Order of two Bloch levels at N in a body-centred cubic lattice with space group I2₁3

A particle in the infinite continuum has H = −∇² + V, with

V = 0.1 C₁ − 0.1 C₂
C₁ = sin(x + y) + sin(x − y) + cyclic
C₂ = cos 2x + cos 2y + cos 2z

Lengths are in units of a/2π and energies of (2πħ/a)²/2m, for a cube of side a. Reciprocal vectors G = (h, j, l) have integer entries with h + j + l even, and |G|² = h² + j² + l².

At Bloch vector k = (1/2, 1/2, 0), sector A is odd under (x, y, z) → (−x, −y + π, z). Sector B is even under (−x, −y + π, z). Bound their lowest levels, E_A and E_B, and Δ = E_B − E_A. “+ cyclic” adds the two images, under x → y → z → x, of all the terms before it in its sum.

Bounds are rounded outwards (lower ones down, upper ones up), and each term in a sum's upper bound is rounded up. Percentages and bounds on Δ come from the printed numbers.

Term by term V ≥ −(0.1×6 + 0.1×3) = −0.9, and subdividing the cell proves V ≥ v = −0.425.

Sector A has symmetrized waves of kinetic energy 0.5, 1.5, 1.5, …, of which 13 are needed.

function | kinetic energy t | mean square
f₁ = cos(x/2 + y/2) − sin(x/2 + y/2) | 0.5 | 1
f₂ = cos(x/2 − y/2 + z) + sin(x/2 − y/2 − z) | 1.5 | 1
f₃ = cos(3x/2 − y/2) + sin(3x/2 − y/2) | 2.5 | 1
f₄ = cos(x/2 − 3y/2) − sin(x/2 − 3y/2) | 2.5 | 1
f₅ = cos(3x/2 + y/2 + z) − sin(3x/2 + y/2 − z) | 3.5 | 1
f₆ = sin(3x/2 + y/2 + z) − cos(3x/2 + y/2 − z) | 3.5 | 1
f₇ = cos(x/2 + 3y/2 + z) + sin(x/2 + 3y/2 − z) | 3.5 | 1
f₈ = sin(x/2 + 3y/2 + z) + cos(x/2 + 3y/2 − z) | 3.5 | 1
f₉ = cos(3x/2 + 3y/2) + sin(3x/2 + 3y/2) | 4.5 | 1
f₁₀ = cos(x/2 + y/2 + 2z) − sin(x/2 + y/2 − 2z) | 4.5 | 1
f₁₁ = sin(x/2 + y/2 + 2z) − cos(x/2 + y/2 − 2z) | 4.5 | 1
f₁₂ = cos(5x/2 + y/2) − sin(5x/2 + y/2) | 6.5 | 1
f₁₃ = cos(x/2 + 5y/2) − sin(x/2 + 5y/2) | 6.5 | 1

C₁f₁ = −(1/2) f₁ − f₂ + (1/2) f₃ − (1/2) f₄ + (1/2) f₅ + (1/2) f₆ + (1/2) f₇ + (1/2) f₈ + (1/2) f₉
C₂f₁ = (1/2) f₃ + (1/2) f₄ + (1/2) f₁₀ − (1/2) f₁₁ + (1/2) f₁₂ + (1/2) f₁₃
Vf₁ = −0.05 f₁ − 0.1 f₂ − 0.1 f₄ + 0.05 f₅ + 0.05 f₆ + 0.05 f₇ + 0.05 f₈ + 0.05 f₉ − 0.05 f₁₀ + 0.05 f₁₁ − 0.05 f₁₂ − 0.05 f₁₃

So f₁ has energy θ = 0.5 − 0.05 = 0.45, and squared couplings (after normalization) w₂ = 0.1² = 0.01, w₄ = 0.1² = 0.01, w₅ = 0.05² = 0.0025, w₆ = 0.05² = 0.0025, w₇ = 0.05² = 0.0025, w₈ = 0.05² = 0.0025, w₉ = 0.05² = 0.0025, w₁₀ = 0.05² = 0.0025, w₁₁ = 0.05² = 0.0025, w₁₂ = 0.05² = 0.0025 and w₁₃ = 0.05² = 0.0025. Orthogonal to f₁, H ≥ t + v ≥ 1.5 − 0.425 = 1.075. By the Schur complement, any E below 1.075 with Σ w/(t + v − E) ≤ θ − E is a lower bound. At E = 0.421 the sum is 0.01/0.654 + 0.01/1.654 + 0.01/2.654 + 0.0075/3.654 + 0.005/5.654 ≤ 0.0153 + 0.0061 + 0.0038 + 0.0021 + 0.0009 = 0.0282, and θ − E = 0.029, so E_A ≥ 0.421. Temple's inequality, with variance Σw = 0.0425 and the second level at least 1.075, gives 0.45 − 0.0425/0.625 ≥ 0.382. V averages 0.05 in f₂, so f₁ + u f₂ has energy (0.45 − 0.2 u + 1.55 u²)/(1 + u²), and u = 0.09 gives E_A ≤ 0.441.

Sector B starts at t = 0.5, 1.5, 1.5, …, of which 13 are needed.

function | t | mean square
g₁ = cos(x/2 + y/2) + sin(x/2 + y/2) | 0.5 | 1
g₂ = cos(x/2 − y/2 + z) − sin(x/2 − y/2 − z) | 1.5 | 1
g₃ = cos(3x/2 − y/2) − sin(3x/2 − y/2) | 2.5 | 1
g₄ = cos(x/2 − 3y/2) + sin(x/2 − 3y/2) | 2.5 | 1
g₅ = cos(3x/2 + y/2 + z) + sin(3x/2 + y/2 − z) | 3.5 | 1
g₆ = sin(3x/2 + y/2 + z) + cos(3x/2 + y/2 − z) | 3.5 | 1
g₇ = cos(x/2 + 3y/2 + z) − sin(x/2 + 3y/2 − z) | 3.5 | 1
g₈ = sin(x/2 + 3y/2 + z) − cos(x/2 + 3y/2 − z) | 3.5 | 1
g₉ = cos(3x/2 + 3y/2) − sin(3x/2 + 3y/2) | 4.5 | 1
g₁₀ = cos(x/2 + y/2 + 2z) + sin(x/2 + y/2 − 2z) | 4.5 | 1
g₁₁ = sin(x/2 + y/2 + 2z) + cos(x/2 + y/2 − 2z) | 4.5 | 1
g₁₂ = cos(5x/2 + y/2) + sin(5x/2 + y/2) | 6.5 | 1
g₁₃ = cos(x/2 + 5y/2) + sin(x/2 + 5y/2) | 6.5 | 1

C₁g₁ = (1/2) g₁ + g₂ − (1/2) g₃ + (1/2) g₄ − (1/2) g₅ + (1/2) g₆ − (1/2) g₇ + (1/2) g₈ − (1/2) g₉
C₂g₁ = (1/2) g₃ + (1/2) g₄ + (1/2) g₁₀ + (1/2) g₁₁ + (1/2) g₁₂ + (1/2) g₁₃
Vg₁ = 0.05 g₁ + 0.1 g₂ − 0.1 g₃ − 0.05 g₅ + 0.05 g₆ − 0.05 g₇ + 0.05 g₈ − 0.05 g₉ − 0.05 g₁₀ − 0.05 g₁₁ − 0.05 g₁₂ − 0.05 g₁₃

Here θ = 0.5 + 0.05 = 0.55, and w₂ = 0.1² = 0.01, w₃ = 0.1² = 0.01, w₅ = 0.05² = 0.0025, w₆ = 0.05² = 0.0025, w₇ = 0.05² = 0.0025, w₈ = 0.05² = 0.0025, w₉ = 0.05² = 0.0025, w₁₀ = 0.05² = 0.0025, w₁₁ = 0.05² = 0.0025, w₁₂ = 0.05² = 0.0025 and w₁₃ = 0.05² = 0.0025. E must stay below 1.5 − 0.425 = 1.075. At E = 0.518 the sum is 0.01/0.557 + 0.01/1.557 + 0.01/2.557 + 0.0075/3.557 + 0.005/5.557 ≤ 0.0180 + 0.0065 + 0.0040 + 0.0022 + 0.0009 = 0.0316, and θ − E = 0.032, so E_B ≥ 0.518. Temple's inequality, with variance Σw = 0.0425, gives 0.55 − 0.0425/0.525 ≥ 0.469. V averages −0.05 in g₂, so g₁ + u g₂ has energy (0.55 + 0.2 u + 1.45 u²)/(1 + u²), and u = −0.11 gives E_B ≤ 0.540.

So far 0.077 ≤ Δ ≤ 0.119, which already puts A lower. Now let P project on a sector's n functions of least kinetic energy, listed above or not. Ritz's upper bound ignores the rest. Schur's lower bound keeps the couplings to them, but lowers V to −0.425 among them. Aronszajn's lowers W = V + 0.425 ≥ 0 to WP(PWP)⁻¹PW, and also bounds the second level, which Temple's inequality needs.

sector | n | Ritz (upper) | Schur | Aronszajn | Temple | (upper − best lower)/splitting | time
A | 1 | 0.450 | 0.421 | 0.423 | 0.381 | 28% | 3 ms
A | 3 | 0.441 | 0.428 | 0.428 | 0.409 | 13% | 4 ms
A | 9 | 0.4331 | 0.4301 | 0.4301 | 0.4210 | 3.1% | 3 ms
A | 20 | 0.430386 | 0.430361 | 0.430361 | 0.430212 | 0.026% | 4 ms
A | 49 | 0.43036340 | 0.43036264 | 0.43036265 | 0.43035403 | 0.00077% | 9 ms
B | 1 | 0.550 | 0.518 | 0.520 | 0.469 | 31% | 4 ms
B | 3 | 0.539 | 0.525 | 0.525 | 0.500 | 14% | 4 ms
B | 9 | 0.5305 | 0.5273 | 0.5273 | 0.5156 | 3.3% | 4 ms
B | 20 | 0.527696 | 0.527664 | 0.527664 | 0.527427 | 0.033% | 4 ms
B | 49 | 0.52766684 | 0.52766615 | 0.52766615 | 0.52765642 | 0.00071% | 8 ms

Hence 0.09730275 ≤ Δ ≤ 0.09730419, and A is lower. Among all the levels at this k (uncertified), E_A is band 1 and E_B is band 2.

First-order perturbation theory gives Δ = 0.1. Second order gives 0.45 − 0.01/1 − 0.01/2 − 0.01/3 − 0.0075/4 − 0.005/6 ≈ 0.42896 for A, which is provably too low, by about 1.4% of |Δ|. For B it gives 0.55 − 0.01/1 − 0.01/2 − 0.01/3 − 0.0075/4 − 0.005/6 ≈ 0.52896, which is provably too high, by about 1.3% of |Δ|.

Against E_A ≈ 0.430363, at n = 9 the Ritz value, 0.433053, is 0.002690 too high and the Schur bound, 0.430108, is 0.000255 too low. The omitted part of the state has mean kinetic energy 5.0 and mean potential −0.04 (uncertified), where the bound assumes −0.425. Giving every omitted function the least of their kinetic energies, 4.5, makes the Schur bound 0.429577, which multiplies its error by 3.1. Using the floor −0.9 instead makes the Schur bound 0.429722, which multiplies its error by 2.5.